Ground-state bootstrap of coupled anharmonic modes

On the whole of ℝ³, with ħ = 1, H = ½(p_x² + p_y² + p_z²) + V and
  V = −0.5x² + 0.25x⁴ + 2y² + 0.25y⁴ − 2z² + 0.5z⁴ + 0.1xy² + 2yz − 0.1yz².
Bound the ground energy E₀ on both sides.

Bounds, including derived ones, are rounded outwards (lower ones down, upper ones up). Widths, growth factors and percentages come from the printed numbers.

The partial derivatives of V are
  V_x = x³ + 0.1y² − x
  V_y = y³ + 0.2xy − 0.1z² + 4y + 2z
  V_z = 2z³ − 0.2yz + 2y − 4z
Stationarity, ⟨[H, O]⟩ = 0, gives
  O = xp_x: ⟨p_x²⟩ = ⟨x⁴⟩ + 0.1⟨xy²⟩ − ⟨x²⟩
  O = yp_y: ⟨p_y²⟩ = ⟨y⁴⟩ + 0.2⟨xy²⟩ − 0.1⟨yz²⟩ + 4⟨y²⟩ + 2⟨yz⟩
  O = zp_z: ⟨p_z²⟩ = 2⟨z⁴⟩ − 0.2⟨yz²⟩ + 2⟨yz⟩ − 4⟨z²⟩
  O = p_x: ⟨x³⟩ + 0.1⟨y²⟩ − ⟨x⟩ = 0
  O = p_y: ⟨y³⟩ + 0.2⟨xy⟩ − 0.1⟨z²⟩ + 4⟨y⟩ + 2⟨z⟩ = 0
So E₀ = ⟨ε⟩, with ε = 0.75x⁴ + 0.75y⁴ + 1.5z⁴ + 0.25xy² − 0.25yz² − x² + 4y² + 4yz − 4z².

Every state has ⟨O†O⟩ ≥ 0, and the ground state also has ⟨O†[H, O]⟩ ≥ 0, as O cannot lower its energy. For O = ∂_x + W, with a polynomial W, these are ⟨P⟩ ≥ 0 and ⟨N⟩ ≥ 0, where
  P = xV_x + W² − W_x, N = ½V_xx − 2WV_x + 0.5|∇W|², and likewise in the other variables.

From below:
  O = ∂_x − 0.1 + 0.4x − 0.1x² + 0.2y²: P₁ = 1.01x⁴ − 0.04x²y² + 0.04y⁴ − 0.08x³ + 0.26xy² − 0.82x² − 0.04y² + 0.12x − 0.39
  O = ∂_y − 0.1 + 2y + 0.8z: P₂ = y⁴ + 0.2xy² − 0.1yz² + 8y² + 5.2yz + 0.64z² − 0.4y − 0.16z − 1.99
  O = ∂_z + 0.2 + 0.8y + 0.5z − 0.1z²: P₃ = 2.01z⁴ − 0.36yz² − 0.1z³ + 0.64y² + 2.8yz − 3.79z² + 0.32y + 0.4z − 0.46
  ε − 0.5P₁ − 0.5P₂ − 0.5P₃ = 0.245x⁴ + 0.02x²y² + 0.23y⁴ + 0.495z⁴ + 0.04x³ + 0.02xy² − 0.02yz² + 0.05z³ − 0.59x² − 0.3y² − 2.425z² − 0.06x + 0.04y − 0.12z + 1.42
This equals −2.07 + vᵀGv, where the positive pivots of G's Gaussian elimination show that it is a sum of squares:
  v = (z², y², x², z, y, x, 1), G = [0.495, 0, 0, 0.025, −0.01, 0, −1.214; 0, 0.23, 0.01, 0, 0, 0.01, −0.1554; 0, 0.01, 0.245, 0, 0, 0.02, −0.2978; 0.025, 0, 0, 0.003, 0, 0, −0.06; −0.01, 0, 0, 0, 0.0108, 0, 0.02; 0, 0.01, 0.02, 0, 0, 0.0056, −0.03; −1.214, −0.1554, −0.2978, −0.06, 0.02, −0.03, 3.49], pivots ≈ 0.50, 0.23, 0.24, 0.0017, 0.010, 0.0036, 0.058
Hence E₀ ≥ −2.07.

From above:
  O = ∂_x + 1.9x: N₄ = −3.8x⁴ − 0.38xy² + 5.3x² + 1.305
  O = ∂_y + 2.3y + 0.1z: N₅ = −4.6y⁴ − 0.2y³z − 0.92xy² − 0.04xyz + 0.46yz² + 0.02z³ − 16.9y² − 10yz − 0.4z² + 0.1x + 4.65
  O = ∂_z + 0.1y + z: N₆ = −0.4yz³ − 4z⁴ + 0.04y²z + 0.4yz² − 0.4y² − 3.2yz + 11z² − 0.1y − 1.495
  −ε − 0.207N₄ − 0.242N₅ − 0.392N₆ + 0.013V_x + 0.002V_y = 0.0366x⁴ + 0.3632y⁴ + 0.0484y³z + 0.1568yz³ + 0.068z⁴ + 0.013x³ + 0.0513xy² + 0.00968xyz + 0.002y³ − 0.01568y²z − 0.01812yz² − 0.00484z³ − 0.0971x² + 0.0004xy + 0.2479y² − 0.3256yz − 0.2154z² − 0.0372x + 0.0472y + 0.004z − 0.809395
This equals −1.13 + vᵀGv:
  v = (z², yz, y², x², z, y, x, 1), G = [0.068, 0.0784, −0.075, 0, −0.00242, −0.01, 0, −0.11; 0.0784, 0.15, 0.0242, 0, 0.00094, −0.017, 0.00484, −0.15; −0.075, 0.0242, 0.3632, 0, 0.00916, 0.001, 0.02565, 0.07; 0, 0, 0, 0.0366, 0, 0, 0.0065, −0.054; −0.00242, 0.00094, 0.00916, 0, 0.0046, −0.0128, 0, 0.002; −0.01, −0.017, 0.001, 0, −0.0128, 0.1079, 0.0002, 0.0236; 0, 0.00484, 0.02565, 0.0065, 0, 0.0002, 0.0109, −0.0186; −0.11, −0.15, 0.07, −0.054, 0.002, 0.0236, −0.0186, 0.320605], pivots ≈ 0.068, 0.060, 0.075, 0.037, 0.0043, 0.068, 0.0056, 0.048
Hence E₀ ≤ 1.13.

Give weight 1 to x, y and z and weight 2 to each momentum. Both conditions, for all O up to a total weight, and stationarity, for products of two such O, form a semidefinite program in the moments. Its least and greatest ⟨H⟩ bound E₀, and its duals are checked exactly. The width between the bounds is relative to the zero-point energy, E₀ − min V ≈ 3.15.

constraints | free moments | lower | upper | width | seconds
⟨V⟩ with position moments only | 34 | −3.5414 | none | — | 0.03
weight 2, without ⟨O†[H, O]⟩ ≥ 0 | 28 | −1.99 | none | — | 0.03
weight 2 (13 operators) | 46 | −1.99 | 0.73 | 0.86 | 0.07
weight 3 (32 operators) | 134 | −0.53 | 0.54 | 0.34 | 1
weight 4 (71 operators) | 263 | −0.3940 | −0.12 | 0.087 | 23

Trial states give E₀ ≤ −0.342 (Hartree product) and E₀ ≤ −0.3910 (24 oscillator states a variable).

With constraints left out at weight 3, each bound's distance from the opposite end of the best interval, [−0.3940, −0.3910], grows by the factor in brackets:

restriction | lower | upper
no O above weight 2 mixes variables | −0.55 (×1.1) | 0.54 (×1.0)
⟨O†[H, O]⟩ ≥ 0 only to weight 2, stationarity kept | −1.99 (×12) | 0.73 (×1.2)
no O of weight 3 acts on x | −0.81 (×3.0) | 0.66 (×1.1)
no O of weight 3 acts on y | −0.61 (×1.6) | 0.59 (×1.1)
no O of weight 3 acts on z | −1.60 (×8.7) | 0.58 (×1.0)

The same constraints bound other means. The further columns are uncertified.

mean of | certified at weight 3 | a loose optimum at weight 2, without ⟨O†[H, O]⟩ ≥ 0 | Hartree product state
x | [−0.30, 0.11] | −0.025 | −0.11
y | [−0.6, 0.7] | 0.052 | 0.61
z | [−1.4, 1.4] | −0.028 | −1.40
x² | [0.58, 0.79] | 1.18 | 0.67
y² | [0.32, 0.60] | 0.64 | 0.58
z² | [0.8, 2.2] | 2.46 | 2.14
xy | [−0.21, 0.17] | −0.022 | −0.064
yz | [−0.91, −0.28] | −0.98 | −0.85
xz | [−0.42, 0.46] | 0.043 | 0.15

The covariance of x and y is in [−0.39, 0.38], which leaves its sign open. A Gaussian with variances 0.58, 0.21 and 0.17, centred at (−0.08, 0.61, −1.4), gives E₀ ≤ −0.279, above the best upper bound by 3.6% of the zero-point energy. The harmonic approximation min V + ½Σω, with min V ≈ −3.541 and ω ≈ 1.47, 2.19, 3.48, gives 0.029, which is provably too high.